A waveguide of width 3 with one bulge

x | 0 | 4 | 10 | 14 | 16 | 18 | 20 | 21 | 25
ceiling | 3 | 5 | 4 | 4 | 4 | 3 | 2 | 1 | 4
floor | 0 | −1 | −1 | 0 | 1 | 2 | 1 | 0 | 1

Two hard walls run straight between these heights, and level beyond them. Bound the eigenvalues λₙ of −∇² below the continuum.

Bounds are rounded outwards (lower ones down, upper ones up), and all levels with the potential V are rounded down. Gaps and percentages come from the printed numbers.

The continuum's edge is π²/9 = 1.096623. A cross-section of width w costs at least V = π²/w², so the lowest level of −f″ + Vf is a lower bound. Trial states f(x) times the local transverse ground state instead see W = V + (π²(a² + ab + b²)/3 + (a − b)²/4)/w², where a and b are the floor's and ceiling's slopes. So every level of −f″ + Wf is an upper bound (Born–Huang).

x | w | a, b | Ww²
0 to 4 | 3 to 6 | −1/4, 1/2 | 17π²/16 + 9/64 = 10.63
4 to 10 | 6 to 5 | 0, −1/6 | 109π²/108 + 1/144 = 9.968
10 to 14 | 5 to 4 | 1/4, 0 | 49π²/48 + 1/64 = 10.09
14 to 16 | 4 to 3 | 1/2, 0 | 13π²/12 + 1/16 = 10.75
16 to 18 | 3 to 1 | 1/2, −1/2 | 13π²/12 + 1/4 = 10.94
18 to 20 | 1 | −1/2, −1/2 | 5π²/4 = 12.34
20 to 21 | 1 | −1, −1 | 2π² = 19.74
21 to 25 | 1 to 3 | 1/4, 3/4 | 61π²/48 + 1/16 = 12.61

At the energy edge − κ², the solution that decays on the left starts with f′/f = κ. By Sturm, a level lies lower exactly if f has a node or ends with f′/f < −κ. In unit steps, integrate with each step's least V at κ = 0.86, and with its largest W at κ = 0.82. The integration carries unrounded values.

to x | w there | least V | f′/f | largest W | f′/f
1 | 15/4 | 0.702 | 0.660 | 1.181 | 0.861
2 | 9/2 | 0.487 | 0.481 | 0.756 | 0.653
3 | 21/4 | 0.358 | 0.325 | 0.525 | 0.460
4 | 6 | 0.274 | 0.180 | 0.386 | 0.287
5 | 35/6 | 0.274 | 0.080 | 0.293 | 0.115
6 | 17/3 | 0.290 | 0.011 | 0.310 | −0.003
7 | 11/2 | 0.307 | −0.040 | 0.330 | −0.101
8 | 16/3 | 0.326 | −0.074 | 0.350 | −0.197
9 | 31/6 | 0.347 | −0.090 | 0.373 | −0.311
10 | 5 | 0.370 | −0.085 | 0.399 | −0.491
11 | 19/4 | 0.395 | −0.052 | 0.447 | −0.914
12 | 9/2 | 0.437 | 0.027 | 0.498 | −7.8
13 | 17/4 | 0.487 | 0.148 | 0.559 | node
14 | 4 | 0.546 | 0.287 | 0.631 | –
15 | 7/2 | 0.617 | 0.416 | 0.878 | –
16 | 3 | 0.806 | 0.593 | 1.195 | –
17 | 2 | 1.097 | 0.805 | 2.736 | –
18 | 1 | 2.467 | 1.408 | 10.942 | –
19 | 1 | 9.870 | 3.079 | 12.337 | –
20 | 1 | 9.870 | 3.084 | 12.337 | –
21 | 1 | 9.870 | 3.084 | 19.739 | –
22 | 3/2 | 4.386 | 2.023 | 12.605 | –
23 | 2 | 2.467 | 1.479 | 5.602 | –
24 | 5/2 | 1.579 | 1.141 | 3.151 | –
25 | 3 | 1.097 | 0.904 | 2.017 | –

The first ends above −0.86 with no node, so no level is below 0.3570. The second has a node, so λ₁ ≤ 0.4243. These and finer steps give these levels, where with V only the first is a bound:

step | levels with V | with W
1 | 0.3702, 0.5308, 0.7192, 0.9311 | 0.4148, 0.6089, 0.8377, 1.0801
1/4 | 0.3827, 0.5520, 0.7512, 0.9726 | 0.3996, 0.5819, 0.7964, 1.0298
1/32 | 0.3866, 0.5587, 0.7613, 0.9857 | 0.3955, 0.5747, 0.7855, 1.0158

Cutting off a lead 1.5 widths down with a Robin wall of coefficient κ leaves a tail that costs at least its threshold minus κ². So λₙ is at least the smaller of that and the cut region's n-th level, which finite elements bound by Lehmann–Goerisch. The same functions, with tails that decay at the rate κ, give upper bounds. Binding is the edge minus the upper bound.

n | κ | lower | upper | binding/edge | gap/binding
1 | 0.8386 | 0.393080 | 0.393081 | 64.2% | 0.00014%
2 | 0.7252 | 0.570508 | 0.570509 | 48.0% | 0.00019%
3 | 0.5624 | 0.780216 | 0.780217 | 28.9% | 0.00032%
4 | 0.3021 | 1.00529 | 1.00530 | 8.33% | 0.011%

Neumann cuts at x = 0 and 25 leave level 5 at or above 1.240, so exactly four levels lie below the edge. Of the binding energies of the first four, in steps of 1/32, V gives 101%, 102%, 106% and 121%, and W gives 100%, 99%, 98% and 89%.